Is there a gap in the truncated ν = 1/3 Haldane pseudopotential on a thin cylinder?

Spinless fermions fill an infinite row of Landau orbitals, at any filling, with H = Σ(nᵢnᵢ₊₂ + κqᵢ†qᵢ), qᵢ = cᵢ₊₁cᵢ₊₂ − λcᵢcᵢ₊₃, κ = 1/2 and λ = 3/2. Each nᵢnᵢ₊₂ is shared equally by the two four-site terms that contain it. In occupation numbers H = Σhᵢ, where hᵢ acts on 4 consecutive sites as (13/8)P₁ + (1/2)P₂ + P₃ + (13/8)P₄ + (21/8)P₅, with orthogonal projectors on
P₁: 2|0110⟩ − 3|1001⟩
P₂: the span of |0101⟩, |1010⟩
P₃: the span of |0111⟩, |1110⟩
P₄: the span of |1011⟩, |1101⟩
P₅: |1111⟩
Bound Δ, the infimum of the positive spectrum over all finite defects and domain walls between zero-energy states.

All bounds are rounded outwards (lower ones down, upper ones up). The percentage width comes from the printed bounds.

The moves conserve the count N(1). Up to period 3, the repeating pattern on which no term acts is 0.

Upper bounds. H maps a finite defect in such patterns only to other shapes and positions of it, and any positive level among these is at least Δ. A search of hundreds of defects for low levels gave these examples:
- …000 100011 000…, …000 1001001 000… and …000 110001 000… form a closed class, which stays in place. On it 4H = [[2,−3,0], [−3,9,−3], [0,−3,2]]. Here there is 1 zero mode, and the next level is 1/2.
- …000 11000011 000…, …000 100100011 000…, …000 110001001 000…, …000 1001001001 000… and …000 1000110001 000… form a closed class, which stays in place. On it 8H = [[8,−6,−6,0,0], [−6,13,0,−6,0], [−6,0,13,−6,0], [0,−6,−6,27,−6], [0,0,0,−6,4]]. Here there is 1 zero mode, and the next level is at most 0.3852, a root of 64x³ − 416x² + 683x − 205.
- …000 11000100011 000… belongs to a closed class of 8 shapes, which stays in place. Here there is 1 zero mode, and the next level is at most 0.3323, a root of 128x³ − 688x² + 988x − 257.

On 5 sites, h₁+h₂ splits the strings on which it acts into connected classes:
00101 (and 1 more with this spectrum): 1/2
00110 01001 (and 1 more with this spectrum): [[4,−6], [−6,9]]/8, eigenvalues 0, 13/8
00111 (and 3 more with this spectrum): 1
01011 (and 1 more with this spectrum): 17/8
01101 10011 (and 1 more with this spectrum): [[17,−6], [−6,9]]/8, characteristic polynomial 64x² − 208x + 117, eigenvalues (13 − 2√13)/8, (13 + 2√13)/8
01110: 2
01111 (and 1 more with this spectrum): 29/8
10111 (and 1 more with this spectrum): 21/8
11011: 13/4
11111: 21/4

On 7 sites, h₁+h₂+h₃+h₄ has these lowest classes:
0000101 (and 3 more with this spectrum): 1/2
0000111 (and 6 more with this spectrum): 1
0001101 0010011 (and 1 more with this spectrum): [[17,−6], [−6,9]]/8, characteristic polynomial 64x² − 208x + 117, eigenvalues (13 − 2√13)/8, (13 + 2√13)/8
0010110 0011001 0100101 (and 1 more with this spectrum): [[21,−6,0], [−6,13,−6], [0,−6,13]]/8, characteristic polynomial (8x − 25)(64x² − 176x + 93), eigenvalues (11 − 2√7)/8, (11 + 2√7)/8, 25/8
0011010 0100110 0101001 (and 1 more with this spectrum): [[21,−6,0], [−6,13,−6], [0,−6,17]]/8, characteristic polynomial 512x³ − 3264x² + 6232x − 3273, eigenvalues 0.861, 2.34, 3.18
0101101 0110011 1001011 (and 1 more with this spectrum): [[34,−6,0], [−6,13,−6], [0,−6,26]]/8, characteristic polynomial 128x³ − 1168x² + 3184x − 2333, eigenvalues 1.17, 3.47, 4.48
0110001 1000110 1001001: [[2,0,−3], [0,2,−3], [−3,−3,9]]/4, eigenvalues 0, 1/2, 11/4
0110101 1001101 1010011 (and 1 more with this spectrum): [[25,−6,0], [−6,26,−6], [0,−6,13]]/8, characteristic polynomial 256x³ − 2048x² + 4964x − 3541, eigenvalues 1.29, 2.64, 4.07

Lower bounds. Let εₘ be the least nonzero level of m consecutive terms with open ends. Terms more than 3 apart commute, so their products are ≥ 0, and ‖h‖ ≤ 21/8. Squaring the block and adding its translates, as Knabe did, then gives Δ ≥ (mεₘ − 3² × 21/8)/(m − 3), which no length below makes positive. More flexibly, a semidefinite program makes Σᵢⱼhᵢhⱼ/(m − |i − j|) − γΣhᵢ/m + Y⊗1 − 1⊗Y ≥ 0 on the block, where Y acts on the excited states of m − 1 terms, within each class of strings that they connect. Over all translates Y cancels and only distant products are missing, so H² ≥ γH and Δ ≥ γ.
m | largest matrix | εₘ ≥ | in the class of | unknowns in Y | γ | seconds
4 | 3 | 1/2 | 0000101 | 58 | fails (≈ −0.62) | 0.1
5 | 6 | 0.1834 | 01100011 | 138 | fails (≈ −0.62) | 0.2
6 | 6 | 0.1834 | 001100011 | 327 | fails (≈ −0.62) | 0.3
7 | 10 | 0.1834 | 0001100011 | 760 | 0.0925 | 3
8 | 10 | 0.1834 | 00001100011 | 1756 | 0.0925 | 8
9 | 20 | 0.1834 | 000001100011 | 4051 | 0.0925 | 35

What mattered at m = 8. Each version of that inequality is limited by a worst block state (uncertified), whose products at distance 0, 1, … add up to about the best γ, in units of its energy. With Y = 0 it has 6, 25, ≈0, 19, 19, ≈0, 25, 6% of its energy on successive terms (averaged over degenerate states), whereas Y forces equal shares.
version | % of its energy in the leading parts of h | products by distance | γ
Y = 0 | P₁: 88, P₄: 12 | 1.625, −0.512, ≈0, −1.562, ≈0, ≈0, ≈0, ≈0 | none
no products beyond distance 3 | P₁: 100 | 1.625, ≈0, ≈0, −2.250 | none
full | P₁: 100 | 1.6250, ≈0, ≈0, −1.6212, ≈0, ≈0, 0.0887, ≈0 | 0.0925

So 0.0925 ≤ Δ ≤ 0.3323, a width of 72% of the upper bound.